Casimir inequalities for a spin-½ Heisenberg strip with three sites, three squares and five pentagons per cell

Each cell n ∈ ℤ has spins aₙ, bₙ and cₙ of length ½ (ħ = 1), and

H = Σₙ [aₙ·bₙ + 2 (aₙ·cₙ + cₙ·aₙ₊₁ + cₙ·aₙ₊₂) + aₙ·bₙ₊₁ + bₙ·cₙ₊₁].

Bound the ground-state energy per cell, e, in exact rationals by adding angular momenta.

Bounds and percentage ranges are rounded outwards (lower ends down, upper ends up). The gap and percentages come from the printed bounds.

Averaged over n, let x = ⟨aₙ·bₙ⟩, y = ⟨aₙ·cₙ⟩, z = ⟨aₙ·bₙ₊₁⟩, u = ⟨bₙ·cₙ₊₁⟩, v = ⟨cₙ·aₙ₊₁⟩ and w = ⟨cₙ·aₙ₊₂⟩, so that e = x + 2y + z + u + 2v + 2w. A block here is two groups of spins, with one coupling inside each and one between them. The pairs in a group of total length A add up to [A(A + 1) − Σs(s + 1)]/2, and groups of lengths A ≥ B have a scalar product in [−B(A + 1), AB]. A block's lowest level is a linear inequality on the means, and a linear program combines these.

Single bonds give x ≥ −3/4, y ≥ −3/4, z ≥ −3/4, u ≥ −3/4, v ≥ −3/4 and w ≥ −3/4, so e ≥ −3/4 − 3/2 − 3/4 − 3/4 − 3/2 − 3/2 = −27/4 = −6.75.

Blocks of three spins:
- a₁·(b₁ + c₁) ≥ −½×(1 + 1), so x + y ≥ −1 (the last optimum had −3/2).
- a₃·(c₁ + b₃) ≥ −½×(1 + 1), so x + w ≥ −1 (was −3/2).
- c₂·(b₁ + a₂) ≥ −½×(1 + 1), so y + u ≥ −1 (was −3/2).
- c₁·(a₁ + a₃) ≥ −½×(1 + 1), so y + w ≥ −1 (was −3/2).
- a₂·(c₁ + b₃) ≥ −½×(1 + 1), so z + v ≥ −1 (was −3/2).
- c₁·(a₂ + a₃) ≥ −½×(1 + 1), so v + w ≥ −1 (was −3/2).
Then e = (1/2)(x + y) + (1/2)(x + w) + (y + u) + (1/2)(y + w) + (z + v) + (v + w) ≥ −1/2 − 1/2 − 1 − 1/2 − 1 − 1 = −9/2 = −4.5. An optimal point is x = −1/2, y = −1/2, z = −1/2, u = −1/2, v = −1/2, w = −1/2.

Blocks of four spins:
- a₂·(c₁ + b₂ + c₂) ≥ −½×(3/2 + 1), so x + y + v ≥ −5/4 (was −3/2).
- a₃·(c₁ + c₃ + b₄) ≥ −½×(3/2 + 1), so y + z + w ≥ −5/4 (was −3/2).
- c₂·(b₁ + a₃ + a₄) ≥ −½×(3/2 + 1), so u + v + w ≥ −5/4 (was −3/2).
Then e = (x + y + v) + (y + z + w) + (u + v + w) ≥ −5/4 − 5/4 − 5/4 = −15/4 = −3.75. An optimal point is x = −5/12, y = −5/12, z = −5/12, u = −5/12, v = −5/12, w = −5/12.

Blocks of five spins:
- a₂·(c₁ + b₂ + c₂ + b₃) ≥ −½×(2 + 1), so x + y + z + v ≥ −3/2 (was −5/3).
- a₃·(c₁ + b₃ + c₃ + b₄) ≥ −½×(2 + 1), so x + y + z + w ≥ −3/2 (was −5/3).
- a₃·(c₁ + c₂ + b₃ + c₃) ≥ −½×(2 + 1), so x + y + v + w ≥ −3/2 (was −5/3).
- a₃·(c₁ + c₂ + b₃ + b₄) ≥ −½×(2 + 1), so x + z + v + w ≥ −3/2 (was −5/3).
- a₃·(c₁ + c₂ + c₃ + b₄) ≥ −½×(2 + 1), so y + z + v + w ≥ −3/2 (was −5/3).
- c₂·(b₁ + a₂ + a₃ + a₄) ≥ −½×(2 + 1), so y + u + v + w ≥ −3/2 (was −5/3).
Then e = (1/4)(x + y + z + v) + (1/4)(x + y + z + w) + (1/4)(x + y + v + w) + (1/4)(x + z + v + w) + (1/4)(y + z + v + w) + (y + u + v + w) ≥ −3/8 − 3/8 − 3/8 − 3/8 − 3/8 − 3/2 = −27/8 = −3.375. An optimal point is x = −3/8, y = −3/8, z = −3/8, u = −3/8, v = −3/8, w = −3/8.

Blocks of six spins:
- a₃·(c₁ + c₂ + b₃ + c₃ + b₄) ≥ −½×(5/2 + 1), so x + y + z + v + w ≥ −7/4 (was −15/8).
Then e = (x + y + z + v + w) + (y + u + v + w) ≥ −7/4 − 3/2 = −13/4 = −3.25. An optimal point is x = −1/4, y = −1/4, z = −1/2, u = −1/2, v = −1/4, w = −1/2.

All two-group blocks of up to six among nine consecutive spins (ordered a₁, b₁, c₁, a₂, …), with 24 unknowns, give e ≥ −2.9976 from 21 inequalities, a separate certificate that is not printed.

From above, take products of blocks in which two groups at full length are coupled to their least total spin. The projection theorem gives the moments, and a bond between blocks has their product. Periods of 1, 2 and 3 cells were searched.
- Single spins, repeated every cell: point a₁ up and b₁, c₁ down. Then x = −1/4, y = −1/4, z = −1/4, u = 1/4, v = −1/4 and w = −1/4, so e ≤ −7/4 = −1.75.
- Pairs: nothing lower was found.
- Up to four spins, repeated every two cells: couple c₁ + c₂ (spin 1) with a₂ + a₃ (spin 1) to a singlet, so that, for example, ⟨c₁·a₂⟩ = −1/2; point b₁, b₂ up. Then x = 0, y = (0 − 1/2)/2 = −1/4, z = 0, u = 0, v = −1/2 and w = (−1/2 + 0)/2 = −1/4, so e ≤ −2.

Numerically, locally translation-invariant density matrices on 11 spins certify e ≥ −2.748 (1 s for the best cluster tried), and a matrix-product state of bond dimension 32 certifies e ≤ −2.600 (2 s). The gap between the rational bounds −2.9976 (from all two-group blocks) and −2 is 0.998, about 38% of |e| ≈ 2.600. By the numerical bounds, the rational lower bound's own error is 25 to 40% of that gap.

The matrix-product state has x = −0.225, y = −0.300, z = −0.266, u = −0.054, v = −0.419 and w = −0.309 (uncertified). Its excess over −13/4 is the sum of each inequality's slack times its multiplier:

inequality | slack | multiplier | product
x + y + z + v + w ≥ −7/4 | 0.231 | 1 | 0.231
y + u + v + w ≥ −3/2 | 0.418 | 1 | 0.418

These products, from the rounded means, add up to 0.649.

With coupling J on the y, v and w bonds, e = x + Jy + z + u + Jv + Jw. Keep to coupled pairs. Other blocks then matter too:
- b₂·(a₁ + a₂ + c₃) ≥ −½×(3/2 + 1), so x + z + u ≥ −5/4.
- c₁·(a₁ + a₂ + a₃) ≥ −½×(3/2 + 1), so y + v + w ≥ −5/4.

J | optimal x, y, z, u, v, w | e ≥
0 to 2 | −1/4, −1/4, −1/2, −1/2, −1/4, −1/2 | −5/4 − J
2 to 4 | −1/4, −1/4, −1/4, −1/4, −1/4, −3/4 | −3/4 − (5/4)J